The order of the levels of a double Gaussian well

In the continuum in three dimensions, H = −∇² + V(r) (ħ = 1, mass ½), with V(r) = −50e^(−r²) + 20e^(−4r²). A level's label starts with its number of radial nodes plus one. In what order do the lowest levels come, and how short a proof does each step have?

Bounds are rounded outwards (lower ones down, upper ones up), and each staircase's heights away from the curve that it bounds, sometimes with an extra margin. Gaps between levels come from the printed numbers.

At a fixed energy ε, the reduced radial function obeys w″ = Qw, with Q = ℓ(ℓ + 1)/r² + (V − ε). By Sturm's theorem its zeros count the sector's levels below ε, and raising Q can only remove zeros. So a staircase above Q can prove that one level is below ε, and a staircase below Q that the next is above. The table lists consecutive levels from a validated integration, with the running number of states, not counting spin. It then gives the gap to the next level, between the middles of their intervals and relative to the lower one's binding energy, a separating ε, and the fewest steps found for the two staircases, with at most 60 each and round radii.

level | E between | states | gap | ε | steps
1s | −22.75 and −22.74 | 1 | 34% | −20 | 4 + 2
1p | −15.12 and −15.11 | 4 | 52% | −11 | 7 + 3
1d | −7.281 and −7.280 | 9 | 3.1% | – | none found
2s | −7.055 and −7.054 | 10 | 76% | −5 | 8 + 6
2p | −1.673 and −1.672 | 13 | 88% | −0.9 | 29 + 16
1f | −0.2004 and −0.2003 | 20 | – | – | –

Three of these pairs of staircases are written out below. On a step of height ±k², let a be k times its length. Then y = w′/w becomes k(y + k tanh a)/(k + y tanh a) for +k², and k(y − k tan a)/(k + y tan a) for −k². w starts at zero, and the last step adds a zero if it's entered with y < −k. A wall is an infinitely high step, which starts w at zero or ends the count. Each row gives the radius where a step ends, its height (proved in interval arithmetic), a, the new y and the zeros so far. The proof itself uses unrounded a and y.

For 1s < −20, Q = 20 − 50e^(−r²) + 20e^(−4r²), and a staircase above Q must give at least one zero:
r | height | a | y | zeros
0.61 | −9.9 | 1.919 | −1.143 | 0
0.8 | −4.8 | 0.4163 | −2.745 | 0
1.05 | 3.7 | 0.4809 | −5.207 | 0
∞ | 20.1 | – | k ≈ 4.483 | 1

For 1p > −20, Q = 2/r² + 20 − 50e^(−r²) + 20e^(−4r²), and a staircase below Q must give no zeros:
r | height | a | y | zeros
0.95 | −4.6 | 2.038 | −1.081 | 0
∞ | 2.47 | – | k ≈ 1.572 | 0

For 1p < −11, Q = 2/r² + 11 − 50e^(−r²) + 20e^(−4r²), and a staircase above Q must give at least one zero:
r | height | a | y | zeros
0.17 | wall | – | ∞ | 0
0.31 | 49.5 | 0.9850 | 9.316 | 0
0.44 | 0.1 | 0.04111 | 4.221 | 0
0.8 | −10.6 | 1.172 | −0.8603 | 0
0.98 | −5.6 | 0.4260 | −2.316 | 0
1.25 | 1.9 | 0.3722 | −4.541 | 0
∞ | 11.3 | – | k ≈ 3.362 | 1

For 1d > −11, Q = 6/r² + 11 − 50e^(−r²) + 20e^(−4r²), and a staircase below Q must give no zeros:
r | height | a | y | zeros
0.42 | 12.97 | 1.513 | 3.969 | 0
1.15 | −4.73 | 1.588 | −1.240 | 0
∞ | 2.31 | – | k ≈ 1.520 | 0

For 2s < −5, Q = 5 − 50e^(−r²) + 20e^(−4r²), and a staircase above Q must give at least two zeros:
r | height | a | y | zeros
0.61 | −24.9 | 3.044 | −50.91 | 0
0.93 | −15.4 | 1.256 | 1.622 | 1
1.05 | −11.3 | 0.4034 | 0.1554 | 1
1.15 | −8.2 | 0.2864 | −0.6770 | 1
1.3 | −4.2 | 0.3074 | −1.483 | 1
1.45 | −1.1 | 0.1573 | −2.127 | 1
1.85 | 3.4 | 0.7376 | −3.510 | 1
∞ | 5.1 | – | k ≈ 2.258 | 2

For 2p > −5, Q = 2/r² + 5 − 50e^(−r²) + 20e^(−4r²), and a staircase below Q must give at most one zero:
r | height | a | y | zeros
0.285 | −2.1 | 0.4130 | 3.307 | 0
0.98 | −19.6 | 3.077 | 3.777 | 1
1.15 | −11.7 | 0.5815 | 0.8856 | 1
1.35 | −6.8 | 0.5215 | −0.5128 | 1
1.6 | −2 | 0.3536 | −1.195 | 1
∞ | 1.9 | – | k ≈ 1.378 | 1